Nine spin-polarized electrons on Haldane's sphere at 2l = 12 with Coulomb repulsion in graphene's n = 1 level

N = 9 spin-polarized electrons share the 13 orbitals of one Landau level on a sphere, a finite shell with l = 6. That is the value 2l = (5/3) N − 3 of the Read–Rezayi ν = 3/5 state. With n_m the number of pairs of angular momentum 2l − m (m odd), and Haldane's pseudopotentials V_m as coefficients,
H = 0.5809 n₁ + 0.3626 n₃ + 0.2906 n₅ + 0.2581 n₇ + 0.2412 n₉ + 0.2331 n₁₁.
These are the rounded values for 1/r (in units of e²/εℓ) in graphene's n = 1 level (equal parts of n = 0 and n = 1), with r the chord in magnetic lengths ℓ and radius √(11/2). There is no neutralizing background. Bound the ground-state energy E.

Bounds are rounded outwards (lower ones down, upper ones up), and the certificate's constant down. Gaps come from the printed numbers.

The 6 numbers n_m ≥ 0 sum to 36. Spread evenly over the pair states they give 13.7704, the mean energy of all 715 states. The occupations 1110001111110 of the L_z orbitals give E ≤ 13.4379. An unrestricted determinant (60 ms) gives E ≤ 13.3507. The best vector in 43 occupation states (10 ms) gives E ≤ 13.2557. Gaps to the best upper bound are given as shares of the 0.5147 gained below that mean.

Minimizing ⟨H⟩ over mean n_m, under conditions that every state obeys, bounds E from below. The rank-k density multipole has the square G_k = 9 + 2 Σ R_k(m) n_m ≥ 0, where the 6j symbol in R_k(m) = 13(−1)^m{6 6 12−m; 6 6 k} makes it a polynomial in x = (12 − m)(13 − m)/84 − 1: R₁ = x, R₂ = (84 x² + x − 28)/55. The four holes form h_m = n_m − (5/13) w_m ≥ 0 pairs in a channel of w_m states, so n₁ ≥ 115/13, n₃ ≥ 95/13, n₅ ≥ 75/13 and so on.
With G₁ alone, the minimum 11.7957 has n₃ = 315/17 and n₅ = 297/17, where R₁ ≈ 0.071, −0.333 and G₁ = 0. Dually, with rounded multipliers, every V_m ≥ 0.3498 + 0.1779 R₁, and Σ R_k n_m ≥ −4.5, so E ≥ 36·0.3498 − 4.5·0.1779 ≥ 11.7922.
With G₁ and G₂ alone, the minimum 12.6902 has n₁ = 297/91, n₃ = 171/7 and n₁₁ = 108/13, where R₂ ≈ 0, −0.500, 0.929 and G₁ = G₂ = 0. Dually, again with rounded multipliers, every V_m ≥ 0.4070 + 0.3042 R₁ + 0.1324 R₂, so E ≥ 36·0.4070 − 4.5·0.4366 ≥ 12.6873.
With G₁, …, G₃ alone, the minimum 12.9855 has n₁ ≈ 6.05, n₃ ≈ 17.63, n₇ = 319/51 and n₉ = 473/78, where R₃ ≈ −0.393, −0.143, 0.325, −0.269 and G₁ = G₂ = G₃ = 0.
With G₁, …, G₆ alone, the minimum 12.9883 has n₁ ≈ 6.10, n₃ ≈ 17.47, n₇ ≈ 7.15, n₉ ≈ 4.43 and n₁₁ ≈ 0.862, where R₆ ≈ −0.204, −0.166, 0.172, −0.455, 0.500 and G₁ = G₂ = G₃ = G₆ = 0.
Each row gives the bound, and the multipole that its minimum violates most, both from unrounded n_m.
conditions | E ≥ | gap | worst multipole | time
G_k, k ≤ 1 | 11.7957 | 284% | G₂ = −22 | <1 ms
G_k, k ≤ 2 | 12.6902 | 110% | G₇ = −16 | <1 ms
G_k, k ≤ 3 | 12.9855 | 52% | G₇ = −5.5 | <1 ms
G_k, k ≤ 4 | 12.9855 | 52% | G₇ = −5.5 | <1 ms
G_k, k ≤ 5 | 12.9855 | 52% | G₇ = −5.5 | <1 ms
G_k, k ≤ 6 | 12.9883 | 52% | G₇ = −8.0 | <1 ms
G_k, k ≤ 8 | 13.0252 | 45% | all ≥ 0 | 1 ms
all G_k, holes | 13.2278 | 5.4% | all ≥ 0 | 2 ms
Onsager's choice, subtracting the potential's own multipole expansion, gives 12.9794 (gap 54%).

A rounded certificate for the full linear program subtracts
0.0807 G₁ + 0.0134 G₉ + 0.1341 h₁ + 0.0285 h₉ + 0.0339 h₁₁
from H, leaving the constant 0.455215 and pair energies ≥ 0.354737. So E ≥ 36·0.354737 + 0.455215 ≥ 13.2257. The best trial state's excess of 0.0300 over that sits, by unrounded values, in G₉ (68%), h₉ (22%) and h₁₁ (3%), with the other 7% in smaller terms. The unrounded certificate, which isn't printed, proves the stronger 13.2278.

For cubic O, O†O + OO† has no three-body part, so it constrains the n_m too. Its positivity for O = a†a†a† (T1: 13 blocks up to 2×2, 20 ms) leaves the bound as it is. Adding O = a†a†a (T2: 17 blocks up to 6×6, 50 ms) gives 13.2543 (gap 0.27%). In all, 13.2543 ≤ E ≤ 13.2557, with the lower bound from the run with T2, whose own certificate isn't printed.

The mean n_m at each optimum, and the structure factor from all the unrounded n_m (uncertified):
m | x | spread evenly | linear program | + T1, T2 | best trial
1 | 0.57 | 10.62 | 8.85 | 8.85 | 8.85
3 | 0.07 | 8.77 | 7.61 | 8.46 | 8.50
5 | −0.33 | 6.92 | 11.08 | 9.28 | 9.21
7 | −0.64 | 5.08 | 4.62 | 5.32 | 5.34
9 | −0.86 | 3.23 | 2.69 | 2.94 | 2.92
11 | −0.98 | 1.38 | 1.15 | 1.15 | 1.18
G_k/9 for k = 1, …, 12, linear program: 0, 0.01, 0.95, 0.51, 0.04, 0.54, 0.79, 0.35, 0, 0.09, 0.31, 0.42.
+ T1, T2: 0.00, 0.11, 0.79, 0.48, 0.29, 0.48, 0.54, 0.34, 0.16, 0.16, 0.27, 0.39.
Best trial: 0.00, 0.11, 0.78, 0.48, 0.29, 0.48, 0.53, 0.34, 0.17, 0.16, 0.27, 0.39.

Adding ⟨H⟩ ≤ 13.2558 (just above the upper bound) and extremizing each quantity proves that every ground state has 8.84 ≤ ⟨n₁⟩ ≤ 8.86, 8.42 ≤ ⟨n₃⟩ ≤ 8.55, 6.83 ≤ ⟨G₃⟩ ≤ 7.22 and G₁ ≤ 0.0160. As L(L + 1) = 42 G₁, its angular momentum is L = 0, out of a possible 18.